Spin conditions in density-matrix bounds: the trimethine cyanine cation (C₃H₇N₂⁺) with C1–N1 at 2.2 Å, (6e, 6o)

The model geometry is planar C2v, with these bond lengths in Å: C1–N1, C3–N2 1.31; C1–C2, C2–C3 1.38; N1–H1, N2–H6 1.01; N1–H2, N2–H7 1.01; C1–H3, C3–H5 1.08; C2–H4 1.08. Angles: C3–C2–C1 122°, N1–C1–C2 124°, H3–C1–C2 119°, H1–N1–C1 121°, H2–N1–C1 122°. Dihedrals: C3–C2–C1–N1 180°, H1–N1–C1–C2 0°. From there C1–N1 is set to 2.2 Å, the pieces moving rigidly. H is the Coulomb Hamiltonian of 6 electrons in the 6 natural orbitals of a CASSCF/6-31G solution, averaged equally over ³A′ and ¹A′, with 16 inner orbitals (15 a′, 1 a″) kept full. This finite model is defined by its integrals in double precision, and its lower bounds say nothing about the continuum.

Orbitals (Cs labels; main atomic weights):
1 (a″): π(C3–N2); N2 2p 53%, C3 2p 36%
2 (a″): π(C1–C2); C2 2p 43%, C1 2p 37%
3 (a′): σ(C1–N1); N1 2p 43%, C1 2p 38%
4 (a′): σ*(C1–N1); N1 2p 38%, C1 2p 35%
5 (a″): π*(C1–C2); C1 2p 56%, C2 2p 19%
6 (a″): π*(C2–C3, C3–N2); C3 2p 48%, C2 2p 26%

The determinant Φ with occupations |221100⟩ and unpaired spins up lies at −226.0013 hartree. E is H's lowest triplet eigenvalue, in millihartree (mEh) from there, and −E will be called the correlation energy. How much does each way of imposing the spin tighten the lower bound, and can the bounds order the triplet and the singlet of this H?

Energy bounds are rounded outwards (lower ones down, upper ones up), unless marked ≈. The gaps and percentages that follow come from the printed numbers.

⟨H⟩ is linear in the one- and two-electron density matrices (the moments), so its minimum under conditions that every state obeys is a lower bound, here certified in interval arithmetic. The minimizing moments are called the optimum. With annihilators a, occupations n = a†a and their total N, ⟨B†B⟩ ≥ 0 for any linear combination B of monomials aa (D), a†a† (Q) or a†a (G). For aaa (T1) or a†aa (T2), the three-electron terms cancel in ⟨B†B + BB†⟩ ≥ 0. T2′ is ⟨B†B + CC†⟩ ≥ 0, where C is of type a†aa and B adds single annihilators to it.

Full CI (93 ³A′ functions) gives a state Ψ with the leading weights |221100⟩ 0.815, |212010⟩ 0.091, |201120⟩ 0.039, |210210⟩ 0.013, |111111⟩ 0.0099, |211110⟩ 0.0070 and occupations 1.951, 1.787, 1.083, 0.917, 0.218, 0.043. Ψ proves E ≤ −61.727 and is numerically exact, so a lower bound's gap to that is its own slack. The lowest singlet (¹A′, led by |222000⟩ 0.822, |220200⟩ 0.093) is at most −165.009, the lowest quintet (⁵A′, led by |211110⟩ 0.946, |121101⟩ 0.017) is at most 61.7 and the lowest septet (⁷A′, led by |111111⟩ 1.00) is at most 410.7.

With only ⟨X(N − 6)⟩ = 0, for X = 1 or a†a, every spin is admitted, so the singlet caps the bound at −165.009. ⟨X(S_z − 1)⟩ = 0 admits every S ≥ 1. ⟨S²⟩ = 2 on spin-averaged moments admits mixtures, such as 2/3 singlet and 1/3 quintet (2/3×0 + 1/3×6 = 2). Those trial states give 2/3×(−165.009) + 1/3×61.7 ≈ −89.4, which is below E and caps that bound. One can also fix ⟨S²⟩ together with any S_z of the triplet. In the top component, S_z = 1, which is Ψ's and has 4 ↑ and 2 ↓ electrons, ⟨S₋S₊⟩ = 2 − 1×2 = 0, so ⟨XS₊⟩ = 0 as well.

Lower bounds on E, with gaps over the correlation energy:
imposed | moments | DQG | DQG+T1 | DQG+T1+T2′ | seconds | ⟨S²⟩ at DQG
no spin | 204 | −172.3 (179%) | −166.7 (170%) | −165.3 (168%) | 0.2/0.3/1.1 | 0.01
S², averaged | 204 | −112.8 (83%) | −93.4 (51%) | −91.2 (48%) | 0.1/0.3/0.9 | 2.00
S_z = 1 alone | 500 | −66.18 (7.2%) | −62.008 (0.46%) | −61.746 (0.031%) | 0.4/0.9/4.8 | 2.00
S², S_z = 0 | 500 | −112.2 (82%) | −93.3 (51%) | −91.2 (48%) | 0.4/0.8/4.0 | 2.00
S², S_z = 1, S₊ | 500 | −66.12 (7.1%) | −61.997 (0.44%) | −61.743 (0.026%) | 0.5/1.1/5.0 | 2.00

The top component closes 91% of the averaged DQG gap. In a true triplet, the projection theorem gives that component's n↑, n↓ = n/2 ± 1/2 ⟨s·S⟩ for an orbital with occupation n and spin s. At the DQG optima (uncertified):
orbital | n↑, n↓ in Ψ | top component | averaged n | averaged ⟨s·S⟩ | implied n↑, n↓
1 | 0.977, 0.974 | 0.975, 0.970 | 1.917 | 0.061 | 0.989, 0.928
2 | 0.949, 0.838 | 0.949, 0.808 | 1.591 | 0.495 | 1.043, 0.548
3 | 0.985, 0.099 | 0.981, 0.127 | 1.585 | 0.451 | 1.018, 0.567
4 | 0.902, 0.015 | 0.871, 0.018 | 0.414 | 0.446 | 0.430, −0.016
5 | 0.165, 0.053 | 0.195, 0.053 | 0.413 | 0.501 | 0.457, −0.044
6 | 0.023, 0.021 | 0.029, 0.024 | 0.079 | 0.046 | 0.063, 0.017
No triplet has n₂↑ = 1.043, n₃↑ = 1.018, n₄↓ = −0.016 or n₅↓ = −0.044.

Even in the top component, the DQG optimum violates T1, for example on orbitals 1 [π(C3–N2)], 2 [π(C1–C2)], 5 [π*(C1–C2)] and 6 [π*(C2–C3, C3–N2)]. Take B₁ = a₆↓a₅↑a₁↓ and B₂ = a₆↑a₂↓a₁↓ (braces are anticommutators).
rounded mean of | Ψ | DQG
{B₁†, B₁} = n₁↓n₅↑n₆↓ + (1−n₁↓)(1−n₅↑)(1−n₆↓) = 1 − n₁↓ − n₅↑ − n₆↓ + n₁↓n₅↑ + n₁↓n₆↓ + n₅↑n₆↓ | 0.0111 | 0.0075
{B₂†, B₂} = n₁↓n₂↓n₆↑ + (1−n₁↓)(1−n₂↓)(1−n₆↑) | 0.0014 | −0.0001
{B₁†, B₂} = [n₁↓ + (1−n₁↓)]a†₅↑a†₆↓a₆↑a₂↓ = a†₅↑a†₆↓a₆↑a₂↓ | 0.0002 | 0.0051
The last column's −0.0001 for B₂ is already impossible, and the cross term makes it worse. For B = B₁ − 2B₂, ⟨B†B + BB†⟩ = 0.0075 − 4×0.0001 − 4×0.0051 = −0.0133, against 0.0159 in Ψ. Alone, this 2×2 block gives E ≥ −66.05, closing 1.6% of the gap.

There too, the DQG optimum violates T2, for example on orbitals 1 [π(C3–N2)], 5 [π*(C1–C2)] and 6 [π*(C2–C3, C3–N2)]. Take B₁ = a†₁↑a₅↓a₁↓ and B₂ = a†₆↑a₆↓a₅↓.
rounded mean of | Ψ | DQG
{B₁†, B₁} = (1−n₁↑)n₁↓n₅↓ + n₁↑(1−n₁↓)(1−n₅↓) = n₁↑ − n₁↑n₁↓ − n₁↑n₅↓ + n₁↓n₅↓ | 0.0063 | 0.0022
{B₂†, B₂} = n₅↓(1−n₆↑)n₆↓ + (1−n₅↓)n₆↑(1−n₆↓) | 0.0039 | −0.0004
{B₁†, B₂} = −[n₅↓ + (1−n₅↓)]a†₁↓a†₆↑a₆↓a₁↑ = −a†₁↓a†₆↑a₆↓a₁↑ | −0.0016 | −0.0023
The last column's −0.0004 for B₂ is already impossible, and the cross term makes it worse. For B = B₁ + B₂, ⟨B†B + BB†⟩ = 0.0022 − 0.0004 − 2×0.0023 = −0.0028, against 0.0070 in Ψ. Alone, this 2×2 block gives E ≥ −66.09, closing 0.7% of the gap.

With averaged moments, the DQG optimum violates T1, for example on orbitals 3 [σ(C1–N1)], 4 [σ*(C1–N1)] and 5 [π*(C1–C2)]. Take B₁ = a₅↑a₄↑a₃↓ and B₂ = a₅↓a₄↑a₃↑.
rounded mean of | averaged Ψ | DQG
{B₁†, B₁} = n₃↓n₄↑n₅↑ + (1−n₃↓)(1−n₄↑)(1−n₅↑) = 1 − n₃↓ − n₄↑ − n₅↑ + n₃↓n₄↑ + n₃↓n₅↑ + n₄↑n₅↑ | 0.148 | 0.033
{B₂†, B₂} = n₃↑n₄↑n₅↓ + (1−n₃↑)(1−n₄↑)(1−n₅↓) | 0.297 | 0.008
{B₁†, B₂} = [n₄↑ + (1−n₄↑)]a†₃↓a†₅↑a₅↓a₃↑ = a†₃↓a†₅↑a₅↓a₃↑ | −0.001 | 0.066
In the last column the cross term's size exceeds the Cauchy–Schwarz limit √(0.033×0.008) = 0.016. For B = B₁ − B₂, ⟨B†B + BB†⟩ = 0.033 + 0.008 − 2×0.066 = −0.091, against 0.447 in the averaged Ψ.

The singlet is bounded with averaged moments and ⟨S²⟩ = 0. With the top component's bounds and the two trial energies, that encloses its height above the triplet.
conditions | singlet ≥ | at least | at most
DQG | −172.17 | −172.17 − (−61.727) = −110.443 | −165.009 − (−66.12) = −98.889
DQG+T1 | −166.510 | −166.510 − (−61.727) = −104.783 | −165.009 − (−61.997) = −103.012
DQG+T1+T2′ | −165.285 | −165.285 − (−61.727) = −103.558 | −165.009 − (−61.743) = −103.266
DQG proves that the singlet is the lower of the two in these orbitals, and the last rung pins the splitting to a width of 0.292, or 0.28% of the trial energies' difference.